Closed-form bounds for an acyclic C₁₂H₁₄ hydrocarbon in the Hubbard model

The molecule is C₁₂H₁₄, with the SMILES C=CC=CC(C=C)=C(C=C)C=C. Its 12 carbons, numbered in that order, have one π orbital each, and the 11 bonds are 1–2–…–7, 8–9–10, 11–12, 5–8 and 8–11. The Hamiltonian is H = −t Σ hᵢⱼ + U Σ nᵢ↑nᵢ↓, where hᵢⱼ = Σσ (c†ᵢσ cⱼσ + h.c.) hops along a bond. Here t = 1 and U = 4, so energies are in units of t.

We bracket E₀, the lowest energy of this finite lattice model with 12 π electrons, from the bond graph and its spectrum. Working figures are rounded, while bounds come from interval arithmetic.

Bounds are rounded outwards (lower ones down, upper ones up), and working figures to the nearest. Gaps and percentages come from the printed bounds.

The graph is bipartite, with the six atoms 1, 3, 5, 7, 9 and 11 on one sublattice and six on the other, so by Lieb's theorem the ground state has spin 0. Its adjacency matrix A has no zero eigenvalues, and the eigenvalues are ±x, where y = x² solves y⁶ − 11y⁵ + 43y⁴ − 75y³ + 59y² − 18y + 1 = 0. So x = 2.18702, 1.65234, 1.34836, 1, 0.77345 and 0.26534. Dropping the repulsion gives E₀ ≥ −2Σx ≥ −14.454.

Langer and Mattis's bound splits H − 12 by spin, into two copies of Tσ + Σsᵢ(nᵢσ − ½), where Tσ is one spin's hopping and sᵢ = 2nᵢ,−σ − 1 = ±1 is conserved. With s the diagonal matrix of those signs, each is at least −½tr√(A² + 1 − (As + sA)). Changing sign on one sublattice reverses only the last term, so by concavity it can be dropped:
E₀ ≥ 12 − tr√(A² + 1) ≈ 12 − 2(2.4048 + 1.9314 + 1.6787 + 1.4142 + 1.2642 + 1.0346) = −7.4558, and the certified bound is E₀ ≥ −7.456.

Counting closed walks avoids the eigenvalues. From tr A² = 22, Jensen's inequality gives E₀ ≥ 12 − 12√(11/6 + 1) ≥ −8.200. The graph has 11 bonds, 12 two-bond paths, 14 three-bond paths and two three-armed stars, so tr A⁴ = 2×11 + 4×12 = 70 and tr A⁶ = 2×11 + 12×12 + 6×14 + 12×2 = 274. The Gauss rule with these moments of y = x² has nodes at the roots of 89y² − 437y + 282, 0.764 and 4.146, with weights 8.206 and 3.794. It can only overestimate √(y + 1), whose fourth derivative is negative, so E₀ ≥ −7.506, which recovers 93% of the 0.744 that Jensen lost.

For upper bounds, let the two spins fill the negative levels of −A with opposite staggered potentials ±Δ. At Δ = 1.6, with ω = √(x² + Δ²), each eigenvalue ±x contributes −x²/ω to the hopping energy and Δ/ω to the total staggered moment.

x | eigenvalues | ω | x²/ω | Δ/ω
2.18702 | 2 | 2.7098 | 1.7651 | 0.5904
1.65234 | 2 | 2.3000 | 1.1871 | 0.6957
1.34836 | 2 | 2.0924 | 0.8689 | 0.7647
1.00000 | 2 | 1.8868 | 0.5300 | 0.8480
0.77345 | 2 | 1.7771 | 0.3366 | 0.9003
0.26534 | 2 | 1.6219 | 0.0434 | 0.9865

The hopping energy is −9.4622, and the moment per atom is m = 0.79760. Each atom's double occupancy is (1 − mᵢ²)/4, and uneven moments only lower the total, so this spin-density wave's repulsion is at most 12(1 − m²) ≈ 4.3660, and E₀ ≤ −5.096. A self-consistent unrestricted determinant reaches −5.137, with |n↑ − n↓| = 0.88 (1), 0.87 (7, 10, 12), 0.77 (3, 4, 6, 9, 11), 0.76 (2) and 0.69 (5, 8) on the atoms in brackets.

A product of singlets puts the two-electron ground state on 1–2, 3–4, 5–8, 6–7, 9–10 and 11–12 (2 − √8 = −0.8284 each). The other five bonds average to zero, so E₀ ≤ −4.970.

With the unrestricted determinant, −7.456 ≤ E₀ ≤ −5.137, a gap of 45% of that state's binding energy from separate atoms. Redoing the closed-form constructions at other U, with Δ retuned (to 0, the free determinant, for U ≤ 1), gives:

U | E₀ ≥ | ≤ spin-density wave | ≤ product of singlets | gap to the best of these
0.5 | −13.073 | −12.953 | −10.593 | 0.93%
1 | −11.904 | −11.453 | −9.369 | 3.9%
2 | −10.026 | −8.555 | −7.416 | 17%
8 | −4.736 | −2.694 | −2.832 | 67%
16 | −2.628 | −1.367 | −1.477 | 78%